Two-sided Dirac bounds for a muon bound to a uniformly charged U nucleus

In the continuum in three dimensions (ħ = c = 1, unit mass), the radial Dirac equations are G′ + κG/r = (1 + E − V)F and F′ − κF/r = (1 − E + V)G, with V = −0.672(3 − r²/16)/8 for r < 4 and −0.672/r beyond. This models a fixed nucleus with Z = 92, with rounded parameters and no other forces, and mc² is taken as 105.7 MeV. Bound the lowest level above −1 for κ = −1 (1s1/2), κ = −2 (2p3/2) and κ = 1 (2p1/2). Errors are relative to the binding energy 1 − E.

Bounds are rounded outwards (lower ones down, upper ones up). Errors come from the printed numbers.

Eliminating F shows that Q = ∫[(G′ + κG/r)²/(1 + E − V) + (1 − E + V)G²] dr vanishes on an eigenfunction. Its denominator is positive for E > −1, as V ≤ 0. Completing the square with any guess y(r) for −F/G gives Q ≥ ∫(1 + y²)(L − E)G² dr, where L = V + (1 − y² + y′ − 2κy/r)/(1 + y²). So E ≥ inf L. Since Q falls as E rises, any G with Q < 0 at a trial energy under 1 puts a level below it (Talman's minimax). Averages are taken in G². From a simple start, and with coefficients from convex optimization, each step adds the term that does best and can be rounded and proved in interval arithmetic, with near ties going to the shorter formula. A few of the others, picked by rank, are compared with it, using unrounded and uncertified optima. The tables give L at a few radii, the lower bound's error, and the time to round and prove it. Errors are measured from the middle of a validated node count's interval.

Take κ = −1 (1s1/2). As V ≥ −0.672/r, E ≥ √(1 − 0.672²) ≥ 0.740 (127%).
1. With y = 0.16, L = V + (0.9744 + 0.32/r)/1.0256 ≥ 0.849, tightest at r ≈ 3.1.
2. Adding r/√(25 + r²) removes 79% of the error. That gain would be 96% as large with r e^(−r) and 40% with 1/(1 + r). The constant drops out. With y = 0.25r/√(25 + r²), y′ + 2y/r = 0.25(75 + 2r²)/(25 + r²)^(3/2) and L ≥ 0.878, tightest at r ≈ 3.1 and 26.
3. Adding r/(5 + r) removes 31% of the error. That gain would be 67% as large with r/√(400 + r²) and under 1% with e^(−5r). With y = 0.34r/√(25 + r²) − 0.117r/(5 + r), y′ + 2y/r = 0.34(75 + 2r²)/(25 + r²)^(3/2) − 0.117(15 + 2r)/(5 + r)² and L ≥ 0.8803, tightest at r ≈ 3.2 and 13.
4. Adding r e^(−r) removes 62% of the error. That gain would be 98% as large with r/(1 + r²) and 80% with 1/(0.2 + r). With y = r/√(25 + r²) − 1.05r/(5 + r) + 0.068r e^(−r), y′ + 2y/r = (75 + 2r²)/(25 + r²)^(3/2) − 1.05(15 + 2r)/(5 + r)² + 0.068(3 − r)e^(−r) and L ≥ 0.8835, tightest at r ≈ 1.1, 3.4 and 7.0.
A node count gives 0.8855020 < E < 0.8855021.
step | L(0.8) | L(2.2) | L(4) | L(6.4) | L(10) | error | time
1 | 1.091 | 0.865 | 0.860 | 0.894 | 0.914 | 32% | 20 ms
2 | 0.8949 | 0.8819 | 0.8838 | 0.8908 | 0.8844 | 6.6% | 90 ms
3 | 0.8904 | 0.8846 | 0.8845 | 0.8880 | 0.8819 | 4.5% | 0.1 s
4 | 0.8850 | 0.8855 | 0.8856 | 0.8840 | 0.8921 | 1.7% | 0.2 s
G = r e^(−0.32r) has ⟨V⟩ ≈ −0.160001 and ⟨0.32²/(1.89 − V)⟩ ≈ 0.049991, whose sum is below −0.11, so E ≤ 0.89 (3.9%). G = r e^(−0.469√(r² + 16)) has ⟨V⟩ ≈ −0.16661955 and ⟨(0.469r/√(16 + r²))²/(1.885551 − V)⟩ ≈ 0.05216964, whose sum is below −0.114449, so E ≤ 0.885551 (0.043%). The Schrödinger equation gives about 0.886176, rest mass included, which these bounds exclude even without the node count.

Take κ = −2 (2p3/2). As V ≥ −0.672/r, E ≥ √(1 − (0.672/2)²) ≥ 0.9418 (7.9%).
1. With y = 0.173, L = V + (0.970071 + 0.692/r)/1.029929 ≥ 0.9418, tightest at r ≈ 4.0.
2. Adding r e^(−r) removes 73% of the error. That gain would be 60% as large with e^(−0.5r). With y = 0.159 − 0.29r e^(−r), y′ + 4y/r = 0.636/r + 0.29(r − 5)e^(−r) and L ≥ 0.9449, tightest at r ≈ 7.4.
A node count gives 0.9460587 < E < 0.9460588.
step | L(2) | L(4.5) | L(7.4) | L(11) | L(20) | error | time
1 | 1.0468 | 0.9419 | 0.9419 | 0.9419 | 0.9419 | 7.9% | 20 ms
2 | 0.9551 | 0.9466 | 0.9449 | 0.9460 | 0.9481 | 2.1% | 90 ms
G = r² e^(−0.31r) has ⟨V⟩ ≈ −0.1005193 and ⟨0.31²/(1.94646 − V)⟩ ≈ 0.0469703, whose sum is below −0.05354, so E ≤ 0.94646 (0.74%). G = r² e^(−0.334√(r² + 6.25)) has ⟨V⟩ ≈ −0.10110089 and ⟨(0.334r/√(6.25 + r²))²/(1.946085 − V)⟩ ≈ 0.04718541, whose sum is below −0.053915, so E ≤ 0.946085 (0.049%).

Take κ = 1 (2p1/2).
1. With y = −1.369/r + 0.162, y′ − 2y/r = 4.107/r² − 0.324/r and L ≥ 0.939, tightest at r ≈ 0 and 5.8.
2. Adding r e^(−r) removes 67% of the error. That gain would be 92% as large with e^(−0.5r). With y = −1.367/r + 0.149 − 0.27r e^(−r), y′ − 2y/r = 4.101/r² − 0.298/r + 0.27(1 + r)e^(−r) and L ≥ 0.9423, tightest at r ≈ 7.1.
3. Adding r/(400 + r²) removes 48% of the error. That gain would be 99% as large with e^(−0.1r). With y = −1.2/r + 0.094 − 0.39r e^(−r) + 2.24r/(400 + r²), y′ − 2y/r = 3.6/r² − 0.188/r + 0.39(1 + r)e^(−r) − 2.24(400 + 3r²)/(400 + r²)² and L ≥ 0.94307, tightest at r ≈ 3.6 and 8.1.
A node count gives 0.9439152 < E < 0.9439153.
step | L(2) | L(4.2) | L(7) | L(11) | L(20) | error | time
1 | 1.0194 | 0.9393 | 0.9392 | 0.9406 | 0.9432 | 8.8% | 0.1 s
2 | 0.9498 | 0.9438 | 0.9424 | 0.9445 | 0.9489 | 2.9% | 0.1 s
3 | 0.94360 | 0.94490 | 0.94325 | 0.94328 | 0.94438 | 1.5% | 0.2 s
G = r² e^(−0.32r) has ⟨V⟩ ≈ −0.1034220 and ⟨(3/r − 0.32)²/(1.94439 − V)⟩ ≈ 0.0478063, whose sum is below −0.05561, so E ≤ 0.94439 (0.85%). G = r² e^(−0.347√(r² + 6.25)) has ⟨V⟩ ≈ −0.10427773 and ⟨(3/r − 0.347r/√(6.25 + r²))²/(1.943955 − V)⟩ ≈ 0.04823271, whose sum is below −0.056045, so E ≤ 0.943955 (0.071%).

Without the node counts, the best bounds above put E(−2) − E(−1) between 6.27 and 6.62 MeV, and E(1) − E(−2) between −0.32 and −0.09 MeV, which fixes the sign of this spin–orbit splitting.